Four estimates tested against bounds for the Bose–Hubbard model on an open chain of four sites

The bonds ⟨ij⟩ are 1–2, 2–3, 3–4. N bosons have H = −Σ t(bᵢ†bⱼ + bⱼ†bᵢ) + Σ U nᵢ(nᵢ − 1)/2. On which side of the lowest eigenvalue E₀ do the usual estimates from three moments of a state φ fall?
  (a) N = 3; t = 1 on 2–3 and 2 elsewhere; U = 8; φ is spread over all configurations
  (b) N = 3; t = 1; U = −1 on sites 1, 4 and 2 elsewhere; φ is built from a configuration of lowest energy

Bounds are rounded outwards (lower ones down, upper ones up), while estimates and Ritz values are rounded to the nearest. Percentages come from the rounded numbers as printed.

(a) Use the symmetric wavefunction ψ of the N positions, labelled by the sites' occupations. A hop from a site with n bosons then carries a factor n. No off-diagonal element is positive, so by Perron–Frobenius some ground state is nonnegative and has every symmetry. Up to the site permutation (1 4)(2 3), the amplitudes (with their weights) are ψ₁ on 3000 (2), ψ₂ on 2100 (6), ψ₃ on 2010 (6), ψ₄ on 2001 (6), ψ₅ on 1200 (6), ψ₆ on 1110 (12), ψ₇ on 1101 (12), ψ₈ on 1020 (6), ψ₉ on 0300 (2), ψ₁₀ on 0210 (6). The weight w counts the configurations that share an amplitude, times N!/Π nᵢ!. H is symmetric for the squared norm Σ wψ², and ⟨H⟩ = Σ wψ(Hψ)/Σ wψ². On the amplitudes, H acts as
  (Hψ)₁ = 24ψ₁ − 6ψ₂
  (Hψ)₂ = −2ψ₁ + 8ψ₂ − ψ₃ − 4ψ₅
  (Hψ)₃ = −ψ₂ + 8ψ₃ − 2ψ₄ − 4ψ₆
  (Hψ)₄ = −2ψ₃ + 8ψ₄ − 4ψ₇
  (Hψ)₅ = −4ψ₂ + 8ψ₅ − 2ψ₆ − 2ψ₉
  (Hψ)₆ = −2ψ₃ − ψ₅ − 2ψ₇ − ψ₈ − 2ψ₁₀
  (Hψ)₇ = −2ψ₄ − 2ψ₆ − ψ₇ − 2ψ₈
  (Hψ)₈ = −2ψ₆ − 4ψ₇ + 8ψ₈ − 2ψ₁₀
  (Hψ)₉ = −6ψ₅ + 24ψ₉ − 3ψ₁₀
  (Hψ)₁₀ = −4ψ₆ − 2ψ₈ − ψ₉ + 6ψ₁₀

φ = (1, 1, 1, 1, 1, 1, 1, 1, 1, 1) has Hφ = (18, 1, 1, 2, 0, −8, −7, 0, 15, −1) and H²φ = (426, −29, 35, 42, −18, 14, 19, 46, 363, 11). Its means of H, H² and H³ are −96/64, 2496/64, 23760/64, so its energy is η = −3/2, with variance σ² = 147/4 and third central moment κ = 540. In the span of φ and Hφ, the Ritz values are η + y ± √(y² + σ²) with y = κ/(2σ²), here 573/98 ± √(129600/2401 + 147/4) ≈ −3.678, 15.372, and φ's squared overlap with the lower state is p = [1 + y/√(y² + σ²)]/2 ≈ 0.886.

For any positive ψ, the lowest level is a weighted average of the entry-by-entry ratios Hψ/ψ, as the overlap of ψ with that nonnegative ground state shows. So the least ratio is a lower bound (Barta), while ⟨H⟩ is an upper bound. ψ = (2, 6, 21, 22, 12, 54, 58, 31, 6, 27) gives Hψ = (12, −25, −98, −98, −48, −255, −272, −146, −9, −122), with ratios of about 6, −4.17, −4.67, −4.45, −4, −4.72, −4.69, −4.71, −1.5, −4.52. The least gives E₀ ≥ −85/18 ≥ −4.7223, and ⟨H⟩ = (48 − 900 − 12348 − 12936 − 3456 − 165240 − 189312 − 27156 − 108 − 19764)/(8 + 216 + 2646 + 2904 + 864 + 34992 + 40368 + 5766 + 72 + 4374) ≤ −4.6759.

Hence −4.7223 ≤ E₀ ≤ −4.6759, a gap of 0.99% of the trial energy's depth below the best unsymmetrized configuration (at 0). Numerically (uncertified) E₀ ≈ −4.6777, so the lower bound has 96% of the slack.

Set against that enclosure, the estimates from φ (with the Ritz values and p unrounded) are
  Weinstein, η − σ: −7.562, below E₀
  Temple, η − σ²/(β − η) with the upper Ritz value for β: −3.678, above E₀
  Davidson, which multiplies the lower Ritz value's gain on η by 2 − p: −3.927, above E₀
  connected moments, η − σ⁴/κ: −4.001, above E₀
Temple's formula has returned the lower Ritz value, an upper bound: it needs a β that is at most the second level.

(b) Now
  (Hψ)₁ = −3ψ₁ − 3ψ₂
  (Hψ)₂ = −ψ₁ − ψ₂ − ψ₃ − 2ψ₅
  (Hψ)₃ = −ψ₂ − ψ₃ − ψ₄ − 2ψ₆
  (Hψ)₄ = −ψ₃ − ψ₄ − 2ψ₇
  (Hψ)₅ = −2ψ₂ + 2ψ₅ − 2ψ₆ − ψ₉
  (Hψ)₆ = −ψ₃ − ψ₅ − ψ₇ − ψ₈ − ψ₁₀
  (Hψ)₇ = −ψ₄ − ψ₆ − ψ₇ − ψ₈
  (Hψ)₈ = −2ψ₆ − 2ψ₇ + 2ψ₈ − ψ₁₀
  (Hψ)₉ = −3ψ₅ + 6ψ₉ − 3ψ₁₀
  (Hψ)₁₀ = −2ψ₆ − ψ₈ − ψ₉

φ = (1, 0, 0, 0, 0, 0, 0, 0, 0, 0) has Hφ = (−3, −1, 0, 0, 0, 0, 0, 0, 0, 0) and H²φ = (12, 4, 1, 0, 2, 0, 0, 0, 0, 0). Its means of H, H² and H³ are −6/2, 24/2, −96/2, so η = −3, with σ² = 3 and κ = 6. The Ritz values are −2 ± √(1 + 3) ≈ −4.000, 0.000, and p ≈ 0.750.

ψ = (60, 31, 20, 12, 15, 14, 10, 9, 8, 10) gives Hψ = (−273, −141, −91, −52, −68, −64, −45, −40, −27, −45), with ratios of about −4.55, −4.55, −4.55, −4.33, −4.53, −4.57, −4.5, −4.44, −3.375, −4.5. The least gives E₀ ≥ −32/7 ≥ −4.5715, and ⟨H⟩ = (−32760 − 26226 − 10920 − 3744 − 6120 − 10752 − 5400 − 2160 − 432 − 2700)/(7200 + 5766 + 2400 + 864 + 1350 + 2352 + 1200 + 486 + 128 + 600) ≤ −4.5294.

Hence −4.5715 ≤ E₀ ≤ −4.5294, a gap of 2.8% of the trial energy's depth below the best unsymmetrized configuration (at −3). Numerically E₀ ≈ −4.5314, so the lower bound has 95% of the slack.

Set against that enclosure, the estimates from φ (with the Ritz values and p unrounded) are
  Weinstein: −4.732, below E₀
  Temple: −4.000, above E₀
  Davidson: −4.250, above E₀
  connected moments: −4.500, above E₀